Sturmian bounds for H₁₄¹³⁺ as an eclipsed hexagonal dumbbell

Nucleus 1 (charge 1) is at (0,0,0.6); nucleus 2 (charge 1) is at (0,0,−0.6); nuclei 3–8 (charge 1) are at height z = 1.2, 1 from the z axis, at azimuths 0°, 60°, …, 300°; nuclei 9–14 (charge 1) are at height z = −1.2, 1 from the z axis, at azimuths 0°, 60°, …, 300°. They are held fixed. An electron in ℝ³, at distances r₁, …, r₁₄ from them, has H = −½Δ − 1/r₁ − … − 1/r₁₄ in atomic units. We enclose its ground energy E.

Bounds are rounded outwards (lower ones down, upper ones up), and the ratios Mv/v up for E's lower bound and down for its upper one. Gaps and percentages of −E come from the printed bounds.

The point group D₆h makes the sites within {1,2} and {3–14} equivalent. The table gives the distances Rᵢⱼ, the potential of the other charges Zⱼ, and ⟨H⟩ (rounded up) in each nucleus's own 1s orbital. Distances, overlaps and matrices are shown rounded, but used unrounded.
site | to 1,2 | to 3–14 | Σ Zⱼ/Rᵢⱼ | 1s energy
1 | 1.2 | 1.17 (×6), 2.06 (×6) | 8.89 | −7.99
3 | 1.17, 2.06 | 1 (×2), 1.73 (×2), 2, 2.4, 2.6 (×2), 2.96 (×2), 3.12 | 7.18 | −6.77
Site 1 gives E ≤ −7.99, and merging all 14 units of charge gives E ≥ −98.

In the inner product of −½Δ + k²/2, k/rᵢ = Σₙ Pᵢₙ/n, where Pᵢₙ projects on the n² Sturmians of shell n about site i (hydrogen orbitals, all with exponent k). So H ≥ −k²/2 exactly when K = Σ ZᵢPᵢₙ/n is at most k (Birman–Schwinger). Past shell N, replacing 1/n by 1/(N+1) raises K and gives a lower bound on E, while replacing it by 0 gives an upper bound. As Σₙ Pᵢₙ = 1, either leaves a finite matrix.

For N = 1, K ≤ 7 + ½Σ ZᵢPᵢ₁, and that sum's nonzero eigenvalues are those of Mᵢⱼ = S(Rᵢⱼ)Zⱼ, with the overlap S(R) = (1+kR)e^(−kR). For a positive v, the top one lies between the least and greatest (Mv)ᵢ/vᵢ (Collatz–Wielandt). At k = 7.6, S(1) = 0.0043, S(1.17) = 0.0014, S(1.2) = 0.0011 and the rest are under 0.0005. With v = 1 the greatest ratio is 1.011. So K ≤ 7 + 1.011/2 ≤ 7.6, and E ≥ −28.88.
For the upper bound, K ≥ Σ ZᵢPᵢ₁. At k = 2.35, S(1) = 0.319, S(1.17) = 0.241, S(1.2) = 0.228, S(1.73) = 0.087, S(2) = 0.052, S(2.06) = 0.046, S(2.4) = 0.024, S(2.6) = 0.016, S(2.96) = 0.0076 and S(3.12) = 0.0054. Here are M, with its columns summed over equivalent sites, and a v:
M | 1,2 | 3–14 | v | Mv/v
1 | 1.228 | 1.726 | 3 | 2.378
3 | 0.288 | 1.940 | 2 | 2.371
So K reaches 2.371 ≥ 2.35, and E ≤ −2.76125.

More shells, with k tuned, give these bounds in interval arithmetic. Only functions invariant under D₆h are needed, as the ground state is positive.
N | functions | tail 14/(N+1) | lower | upper | gap/(−E) | time
1 | 2 | 7 | −28.2 | −2.7 | 278% | 30 ms
2 | 7 | 14/3 | −14.7 | −4.6 | 110% | 30 ms
3 | 16 | 7/2 | −10.8 | −6.2 | 50% | 20 ms
4 | 30 | 14/5 | −9.69 | −7.52 | 24% | 30 ms
6 | 77 | 2 | −9.23 | −8.91 | 3.5% | 40 ms
8 | 159 | 14/9 | −9.192 | −9.157 | 0.38% | 60 ms
12 | 463 | 14/13 | −9.1847 | −9.1762 | 0.093% | 0.3 s
16 | 1017 | 14/17 | −9.1829 | −9.1793 | 0.039% | 1.6 s
20 | 1894 | 2/3 | −9.1823 | −9.1804 | 0.021% | 7.5 s
From N = 12 to 20 the gap falls like N^−2.9. The upper bound passes site 1's −7.99 by N = 6. An uncertified Ritz calculation in 638 Gaussians gives −9.1816.

A cut only misprices the weight beyond it. Here, uncertified, are the N = 20 trial state's weights ⟨Pᵢₙ⟩ in percent, the Gaussians' ⟨1/rᵢ⟩ = −∂E/∂Zᵢ, and the same derivative of the N = 2 lower bound.
site | n=1 | 2 | 3 | 4 | 5 | 6 | n>6 | ⟨1/rᵢ⟩ | at N=2
1 | 21.6 | 30.0 | 22.1 | 16.0 | 8.2 | 1.6 | 0.5 | 1.22 | 2.10
3 | 2.4 | 9.1 | 20.0 | 25.0 | 19.7 | 13.0 | 10.8 | 0.667 | 1.90
So ⟨−½Δ⟩ ≈ −9.182 + 2×1.22 + 12×0.667 ≈ 1.3. Cutting only some sites from 12 shells to 2 drops the lower bound from −9.185 to −13.71 for {3–14} (49% of −E) and −9.339 for {1,2} (1.7%).

Multiplying every length by t, at N = 12, with the nuclear repulsion U ≥ 51.96/t:
t | E | gap/(−E) | E + U at least
0.25 | [−27.9368, −27.9328] | 0.014% | 179
0.5 | [−16.4168, −16.4114] | 0.033% | 87.5
0.75 | [−11.7405, −11.7336] | 0.059% | 57.5
1 | [−9.1847, −9.1762] | 0.093% | 42.7
1.25 | [−7.568, −7.557] | 0.15% | 34.0
1.5 | [−6.452, −6.438] | 0.22% | 28.1
2 | [−5.010, −4.989] | 0.42% | 20.9
E rises with t (Lieb–Simon), so each row's lower bound holds out to the next, starting from −98 at t = 0. That keeps E + U above hydrogen's −0.5 for all t ≤ 2.